21 + 10 unequal charges on the sphere S² with the Riesz repulsion 1/r²

31 classical particles lie on the unit sphere in ℝ³: 21 of kind A with charge q = 1 and 10 of kind B with charge q = 10. A pair at chord distance r has the energy qq′ times 1/r². Enclose the lowest total energy E₀.

Bounds are rounded outwards (lower ones down, upper ones up). Unless stated otherwise, gaps come from the printed bounds.

With t = x·y = 1 − r²/2, two unit charges have f(t) = 1/(2 − 2t). The zonal polynomials of S² are P₁ = t, P₂ = (3t² − 1)/2, P₃ = (5t³ − 3t)/2, P₄ = (35t⁴ − 30t² + 3)/8, … By the addition theorem, Σ_ij z_i z_j P_k(t_ij) ≥ 0 for any weights z.

First take z = q. Then any h = Σ c_k P_k ≤ f with c₁, c₂, … ≥ 0 gives E₀ ≥ [14641c₀ − 1021h(1)]/2, as Σq = 121 and Σq² = 1021. That is the Delsarte–Yudin problem for M = 14641/1021 ≈ 14.34 equal particles. If their low multipoles vanished, a particle's partners would have Σ t^j = M⟨t^j⟩ − 1, with the uniform average ⟨t^j⟩, that is −1, 3.78, −1, 1.868, −1, 1.0486, … The best h of degree m touches f at the nodes t of their Gauss or Radau rule, with weights w, and proves 510.5 Σ w f. The table uses the unrounded t and w.
m | t (w) | f(t) | lower bound
1 | −0.075 (13.34) | 0.4651 | 3167
2 | −1 (3.27), 0.225 (10.07) | 0.2500, 0.6454 | 3735
3 | −0.624 (6.39), 0.431 (6.94) | 0.3078, 0.8783 | 4119
4 | −1 (1.34), −0.395 (6.37), 0.507 (5.63) | 0.2500, 0.3585, 1.014 | 4251
5 | −0.848 (2.77), −0.248 (5.49), 0.534 (5.08) | 0.2706, 0.4006, 1.074 | 4288

A single h touches f at the same t for all pairs, whatever their charges. Instead give pairs of the kinds a and b their own h_ab = c_ab + Σ G_k[a, b] P_k ≤ f. If the matrices G_k are positive semidefinite, each multipole term T_k = ½ Σ_ij q_i q_j G_k[a_i, a_j] P_k(t_ij) is nonnegative, and E is a constant plus Σ_pairs qq′(f − h_ab) + Σ T_k. A certificate of degree 4, checked in interval arithmetic, is
h_AA = 0.8108 + 1.394 P₁ + 1.26 P₂ + 1.045 P₃ + 0.618 P₄
h_AB = 0.8211 + 1.13 P₁ + 0.88 P₂ + 0.542 P₃ + 0.22 P₄
h_BB = 0.7629 + 0.916 P₁ + 0.615 P₂ + 0.291 P₃ + 0.079 P₄
The G_k pass an exact positivity test, with determinants 4.0×10⁻⁶, 0.00050, 0.010, 0.00042. The constant is qq′c_ab for each pair, less ½q² Σ_k G_k[a, a] for each particle:
E₀ ≥ 210 × 0.8108 + 2100 × 0.8211 + 4500 × 0.7629 − 10.5 × 4.317 − 500 × 1.901 = 4331.7995.

Semidefinite programs give the best certificates. The middle columns are the dual optimum's nearest shell with at least 0.05 partners, as t (partners), and are uncertified.
degree | A around A | A around B | B around B | lower bound | seconds
1 | 0.051 (20) | −0.024 (21) | −0.105 (9) | 3173 | 0.07
2 | 0.399 (13.58) | 0.298 (16.18) | 0.179 (6.78) | 3751 | 0.1
4 | 0.754 (11.66) | 0.613 (7.06) | 0.425 (4.35) | 4335 | 0.2
7 | 0.881 (4.06) | 0.702 (6.28) | 0.42 (4.1) | 4485.2 | 0.3
10 | 0.898 (1.51) | 0.74 (6.3) | 0.438 (2.92) | 4522.8 | 0.5
16 | 0.893 (1.37) | 0.747 (6.11) | 0.457 (2.37) | 4528.15 | 0.95
24 | 0.894 (1.36) | 0.747 (6.1) | 0.456 (2.4) | 4528.17 | 1.4

The best of 800 numerical descents (point group C1) has its nearest pairs in these ranges (up to four in a row).
pairs | t (partners) | energy of all such pairs
A around A | 0.93 to 0.84 (1.71), 0.7 to 0.06 (9.14), −0.01 to −0.94 (9.14) | 199.162
A around B | 0.78 to 0.72 (5.5), 0.63 (0.1), 0.53 to 0.33 (1.8), 0.27 to 0.22 (0.4) | 1808.697
B around B | 0.48 to 0.4 (2.6), 0.26 to 0.16 (2.2), −0.3 to −0.37 (0.8), −0.45 to −0.47 (0.4) | 2528.064
So 4528.17 ≤ E₀ ≤ 4535.93. Relative to the upper bound, the gap is 5.5% with a single h of degree 5, and with matrices 30% at degree 1, 17% at 2, 4.4% at 4, 1.1% at 7, 0.29% at 10, 0.17% at 16 and 0.17% at 24.

From unrounded values, the last gap comes from f − h on AB pairs (18%), T₁ (14%), T₂ (9%), T₇ (8%) and other terms, each no larger (51% in all). In the degree-24 certificate, the top eigenvectors of G₁, G₂, …, times the charges, weight a B 6.78, 5.43, 4.08, 2.79, 1.57, 0.49, −0.42, −1.11 times as much as an A, against the charge ratio 10.